Lowest level of a quantum-well structure with 350 meV barriers

In this cross-section the outer rectangles reach to infinity. The inner columns are 4, 6 and 5 nm wide, and the inner rows, from the top, 5, 3 and 8 nm high.

  1    2    3    4    5
  6   [7]   8   [9]  10
[11] [12]  13  [14]  15
 16  [17] [18] [19]  20
 21   22   23   24   25

Brackets mark the well material, with V = 0 and effective mass m = 0.067. Elsewhere V = 350 meV and m = 0.1. Bound the lowest level E of −∇·c∇ + V in the plane, where c = (38.1/m) meV·nm², and its binding energy below the continuum of the quantum wells. Where is the coarse lower bound's slack?

Bounds, including those on the binding energy, are rounded outwards (lower ones down, upper ones up). Gaps and binding energies come from the printed bounds.

In meV and nm, c = 568.7 in the well and 381.0 outside. Motion along any one column or row costs at least that line's one-dimensional lowest level ε.

line | well widths | ε ≥
column 1, 6, 11, 16, 21 | 3 nm | 147.6
column 2, 7, 12, 17, 22 | 16 nm | 15.3
column 3, 8, 13, 18, 23 | 8 nm | 45.3
column 4, 9, 14, 19, 24 | 16 nm | 15.3
column 5, 10, 15, 20, 25 | no well | 350
row 1, 2, 3, 4, 5 | no well | 350
row 6, 7, 8, 9, 10 | 4 nm and 5 nm | 84.8
row 11, 12, 13, 14, 15 | unbounded and 5 nm | 0
row 16, 17, 18, 19, 20 | 15 nm | 17.1
row 21, 22, 23, 24, 25 | no well | 350

The outermost lines put the continuum's edge between 147.602 and 147.603. With ε as the potential along the other axis, and the smaller c throughout, the adiabatic bound is E ≥ 43.6 by columns and 30.5 by rows. Hard walls around a 15×8 nm rectangle give E ≤ 568.7×289π²/14400 ≤ 112.7, already a bound state.

Hersch's method gives each shared border its own number p, and adds p∫ψ² over that border to the energy on one side and −p∫ψ² on the other, which changes nothing in total. Each rectangle then separates into intervals with these Robin coefficients at their ends (c∂ψ/∂n + pψ = 0), and E is at least the lowest rectangle's level. The table gives each interval's two coefficients and its ground state, with rounded constants and coordinates measured within the rectangle, and adds up the exact levels, each rounded down.

rectangle | x ends: ground state | y ends: ground state | level ≥
1 | (open, −295): exp(0.774x) | (−155, open): exp(−0.407y) | 350 − 228.5 − 63.1 = 58.4
2 | (295, 210): sin(0.472x + 0.55) | (−380, open): exp(−0.997y) | 350 + 84.7 − 379.1 = 55.6
3 | (−210, −210): cosh(0.585x − 1.8) | (−250, open): exp(−0.656y) | 350 − 130.5 − 164.1 = 55.4
4 | (210, 215): cos(0.386x − 0.96) | (−365, open): exp(−0.958y) | 350 + 56.7 − 349.7 = 57.0
5 | (−215, open): exp(−0.564x) | (−255, open): exp(−0.669y) | 350 − 121.4 − 170.7 = 57.9
6 | (open, −205): exp(0.538x) | (−265, 155): cosh(0.696(5−y) + 0.67) | 350 − 110.4 − 184.6 = 55.0
7 | (205, 325): cos(0.415x − 0.72) | (−165, 380): sinh(0.275(5−y) + 0.44) | 97.7 − 43.1 = 54.6
8 | (−325, −320): cosh(0.858(6−x) − 2.3) | (−85, 250): sinh(0.188(5−y) + 0.30) | 350 − 280.7 − 13.6 = 55.7
9 | (320, 325): cos(0.388x − 0.97) | (−145, 365): sinh(0.233(5−y) + 0.38) | 85.6 − 30.8 = 54.8
10 | (−325, open): exp(−0.853x) | (−85, 255): sinh(0.188(5−y) + 0.29) | 350 − 277.3 − 13.5 = 59.2
11 | (open, −155): exp(0.273x) | (100, 265): cos(0.415y − 0.40) | −42.3 + 97.8 = 55.5
12 | (155, 150): cos(0.336x − 0.68) | (−105, 165): sinh(0.129(3−y) + 0.48) | 64.3 − 9.5 = 54.8
13 | (−150, −160): cosh(0.463x − 1.3) | (−280, 85): cosh(0.744(3−y) + 0.31) | 350 − 81.6 − 211.0 = 57.4
14 | (160, 340): sin(0.346(5−x) + 0.52) | (−105, 145): sinh(0.149(3−y) + 0.67) | 68.0 − 12.6 = 55.4
15 | (−340, open): exp(−0.892x) | (−30, 85): cos(0.163y + 0.45) | 350 − 303.5 + 10.1 = 56.6
16 | (open, −320): exp(0.840x) | (140, −100): sinh(0.261y + 0.89) | 350 − 268.8 − 26.0 = 55.2
17 | (320, −50): sin(0.204x + 0.35) | (340, 105): sin(0.233y + 0.37) | 23.6 + 30.9 = 54.5
18 | (50, 25): cos(0.142x − 0.55) | (340, 280): sin(0.275y + 0.43) | 11.5 + 43.0 = 54.5
19 | (−25, 340): sin(0.206(5−x) + 0.33) | (335, 105): sin(0.233y + 0.38) | 24.0 + 30.8 = 54.8
20 | (−340, open): exp(−0.892x) | (230, 30): sin(0.202y + 0.32) | 350 − 303.5 + 15.5 = 62.0
21 | (open, −300): exp(0.787x) | (open, −140): exp(0.367y) | 350 − 236.3 − 51.5 = 62.2
22 | (300, −55): sin(0.158x + 0.20) | (open, −340): exp(0.892y) | 350 + 9.5 − 303.5 = 56.0
23 | (55, 40): cos(0.191x − 0.65) | (open, −340): exp(0.892y) | 350 + 13.9 − 303.5 = 60.4
24 | (−40, 240): sin(0.143(5−x) + 0.22) | (open, −335): exp(0.879y) | 350 + 7.7 − 294.6 = 63.1
25 | (−240, open): exp(−0.630x) | (open, −230): exp(0.604y) | 350 − 151.2 − 138.9 = 59.9

Hence E ≥ 54.5, set by rectangles 17 and 18. Subdividing tightens this. Each row below uses the optimal p on its grid for the lower bound, and Rayleigh–Ritz with piecewise biquadratic functions for the upper one. Those end in exponential tails.

parts per inner side | per open side | numbers p | lower | upper | gap/binding | time
1 | 1 | 40 | 54.89 | 57.25 | 2.6% | 8 ms
2 | 2 | 180 | 55.59 | 56.39 | 0.88% | 20 ms
4 | 4 | 760 | 56.01 | 56.23 | 0.24% | 50 ms
8 | 8 | 3120 | 56.147 | 56.198 | 0.056% | 0.2 s
16 | 17 | 13284 | 56.182 | 56.196 | 0.015% | 1.9 s

It binds by 91.406 to 91.421 meV (the table divides by the first), where the adiabatic bound allows 104.1 and the certificate 93.2.

With undivided rectangles, the best p makes all 25 levels equal, and their Lagrange multipliers act as probabilities. On the best trial state the 25 inequalities have a total slack of 56.196 − 54.89 ≈ 1.3. The shares, uncertified, are:

rectangle | multiplier | trial probability | slack
18 | 49.1% | 49.9% | 11.6%
19 | 22.8% | 24.0% | 15.9%
17 | 14.4% | 14.3% | 14.5%
14 | 4.2% | 3.6% | 8.6%
12 | 2.7% | 2.0% | 9.9%
13 | 1.5% | 1.7% | 23.8%
9 | 1.1% | 0.9% | 0.5%
23 | 0.9% | 0.8% | 0.1%
16 | 0.5% | 0.5% | 9.0%
20 | 0.5% | 0.5% | 0.2%
7 | 0.6% | 0.4% | 0.5%
11 | 0.8% | 0.4% | 2.5%
8 | 0.1% | 0.1% | 1.1%
6 | 0.1% | 0.1% | 1.0%
the other eleven together | 0.7% | 0.8% | 0.8%